A bulk donor with Rashba coupling, in a Zeeman field

In effective atomic units, H = ½p² + 0.2(σ_xp_y − σ_yp_x) − 0.2σ_z − 1/r, with Pauli matrices σ. Enclose E, the lowest level with J_z = L_z + σ_z/2 = 1/2 and odd parity in z, in the 3D continuum.

Bounds are rounded outwards (lower ones down, upper ones up), and each ε up to which W ≥ 0 is proved is rounded down. Gaps and percentages come from the printed numbers.

Without the attraction, H₀ has the lowest band ½p² − √((0.2p_y)² + (0.2p_x)² + 0.2²). At its minimum the spin lies along the field, and the energy is E₀ = −0.2.

Absorbing the coupling into a matrix gauge field costs at most (0.04 + 0.04)/2, so the diamagnetic inequality in z > 0 gives E ≥ −0.125 − 0.04 − 0.2 = −0.365. Giving 0.41p² to the attraction puts its lowest level in this sector, n = 2, at −0.125/0.82. Then the band of H₀ − 0.41p² starts at −0.2²/0.36 − 0.18·0.2²/0.08 = −181/900. Together, E ≥ −0.3536. From above, the trial function r e^(−λr) with nℓ, m, spin = 2p, 0, ↑ has ⟨H⟩ = 0.5λ² − 0.5λ − 0.2, and λ = 0.5 gives E ≤ −0.325.

To prove E ≥ ε, show that H − ε has no negative eigenvalue. For a share t of the kinetic energy, write H − ε = [t(p² + λ²)/2 − 1/r] + W. The bracket is diagonal in the Sturmians, which are Coulomb functions with the common exponent λ and ⟨1/r⟩ = 1. Its entries are tλn − 1, with n = radial nodes + ℓ + 1, so only the first few are negative. If W ≥ 0, then W ≥ WP(PWP)⁻¹PW for any projector P (Aronszajn), and with P on a few Sturmians that leaves a finite matrix. For one function φ, with w = ⟨s, Wφ⟩ on each Sturmian s, the determinant changes sign, so that one negative eigenvalue is lifted, if ⟨φ, Wφ⟩ + Σw²/(tλn − 1) < 0. Sturmians left out of a table have w = 0.

Take t = 0.79, λ = 0.6 and ε = −0.344. Then the band of H₀ − 0.395p² starts at −0.2. That is at least ε + tλ²/2 = −0.2018, so W ≥ 0. For the single Sturmian φ with nℓ, m, spin = 2p, 0, ↑,
  Wφ = [0.252/r + 0.164 + 0.2(σ_xp_y − σ_yp_x) − 0.2σ_z]φ.
The table has each operator's element between s and φ at λ = 1. By scaling, w is their sum with the weights 0.164/0.6 ≈ 0.27333, 0.2 and −0.2/0.6 ≈ −0.33333, plus 0.252 for s = φ.
s (nℓ, m, spin) | overlap | σ_xp_y − σ_yp_x | σ_z | w | tλn − 1 | w²/(tλn − 1)
2p, 0, ↑ | 2 | 0 | 2 | 0.1320 | −0.052 | −0.3351
3p, 0, ↑ | −1 | 0 | −1 | 0.06000 | 0.422 | 0.008531
3d, 1, ↓ | 0 | −√2 | 0 | −0.2828 | 0.422 | 0.1895
The last column and ⟨φ, Wφ⟩ = 0.1320 add up to −0.0051 < 0. That lifts the bracket's only negative entry, so E ≥ −0.344.

A mixture φ = Σ c·s does better, at t = 0.73, λ = 0.6 and ε = −0.334. Then the band of H₀ − 0.365p² starts at −0.2. That covers ε + tλ²/2 = −0.2026. With ⟨X⟩ for ⟨s, Xφ⟩ at λ = 0.6,
  w = ⟨s, Wφ⟩ = 0.162·n·c + 0.154⟨1⟩ + 0.2⟨σ_xp_y − σ_yp_x⟩ − 0.2⟨σ_z⟩.
s (nℓ, m, spin) | c | ⟨1⟩ | ⟨σ_xp_y − σ_yp_x⟩ | ⟨σ_z⟩ | w | tλn − 1 | w²/(tλn − 1)
2p, 0, ↑ | 10 | 35.00 | −1.414 | 35.00 | 1.347 | −0.124 | −14.63
3p, 0, ↑ | −1 | −21.667 | 0 | −21.667 | 0.5107 | 0.314 | 0.8306
3d, 1, ↓ | 1 | 5.0000 | −14.142 | −5.0000 | −0.5724 | 0.314 | 1.043
4p, 0, ↑ | 0 | 2.635 | 0.4472 | 2.635 | −0.03177 | 0.752 | 0.0013
4d, 1, ↓ | 0 | −2.041 | 1.732 | 2.041 | −0.3761 | 0.752 | 0.1881
4f, 0, ↑ | 0 | 0 | −1.342 | 0 | −0.2684 | 0.752 | 0.096
Here Σ cw = 12.39 and the last column sums to −12.47. Their total is negative, so E ≥ −0.334.

Now P takes all Sturmians with n ≤ N. The upper bound is Rayleigh–Ritz's in the same shells, with its own λ, and both are checked in interval arithmetic.
N | functions | λ | t | lower | upper | gap/binding | seconds, given λ
2 | 1 | 0.6 | 0.79 | −0.344 | −0.3250 | 0.14 | 0.009
3 | 3 | 0.6 | 0.74 | −0.33322 | −0.33267 | 0.0041 | 0.009
4 | 6 | 0.6 | 0.73 | −0.333028 | −0.332978 | 3.8e-4 | 0.009
6 | 15 | 0.6 | 0.73 | −0.332998450 | −0.332998296 | 1.2e-6 | 0.01
8 | 28 | 0.6 | 0.73 | −0.33299836478 | −0.33299836412 | 5.0e-9 | 0.01
The binding energy obeys 0.13299836412 ≤ E₀ − E ≤ 0.13299836478, and relative gaps use its lower end. The earlier lower bounds fall short of the best upper one by 24% (diamagnetic inequality), 15% (shared kinetic energy), 8.3% (one-function projection) and 0.75% (mixture).

Perturbation theory from −1/8 adds −0.2 at first order, and −0.04 (ℓ = 2) at second order. Its total, −0.3650, is below the best lower bound by 24% of the binding energy.

At N = 4 and λ = 0.6, a small t leaves more Sturmians with tλn < 1, and a large t makes W ≥ 0 fail sooner:
t | 1/(tλ) | W ≥ 0 is proved up to ε = | lower
0.07 | 23.8 | −0.2126 | none found
0.2 | 8.33 | −0.2360 | none found
0.4 | 4.17 | −0.2720 | −0.33342
0.73 | 2.28 | −0.3314 | −0.333028
0.86 | 1.94 | −0.3677 | −0.3677

The best Ritz function's moments (uncertified), with the first trial's in brackets, are ⟨1/r⟩ ≈ 0.262 (0.250), ⟨r⟩ ≈ 4.75 (5.00), ⟨σ_xp_y − σ_yp_x⟩ ≈ −0.0844 (0) and ⟨σ_z⟩ ≈ 0.968 (1.00). The weights of ℓ = 1, 2 and 3 are 0.9825, 0.0160 and 0.0015.

Other levels, bounded the same way:
sector | level | lower | upper | level − E ≥ | ≤
J_z = 1/2, even in z | 1 | −0.72301 | −0.72299 | −0.39002 | −0.38999
J_z = −1/2, even in z | 1 | −0.41777 | −0.41776 | −0.08478 | −0.08476
J_z = 3/2, even in z | 1 | −0.34108 | −0.34107 | −0.00809 | −0.00807

The sector's lowest level of H + gσ_z is concave in g, and its slope is the mean ⟨σ_z⟩. So the chords between lower bounds at ±g and E ≤ −0.33299836412 enclose that mean.
g | lower at g | lower at −g | mean ≥ | ≤
0.06 | −0.27551515006 | −0.39144772981 | 0.958 | 0.975
0.006 | −0.32719509056 | −0.33881078260 | 0.9672 | 0.9688
0.0006 | −0.33241761525 | −0.33357920571 | 0.96791 | 0.96807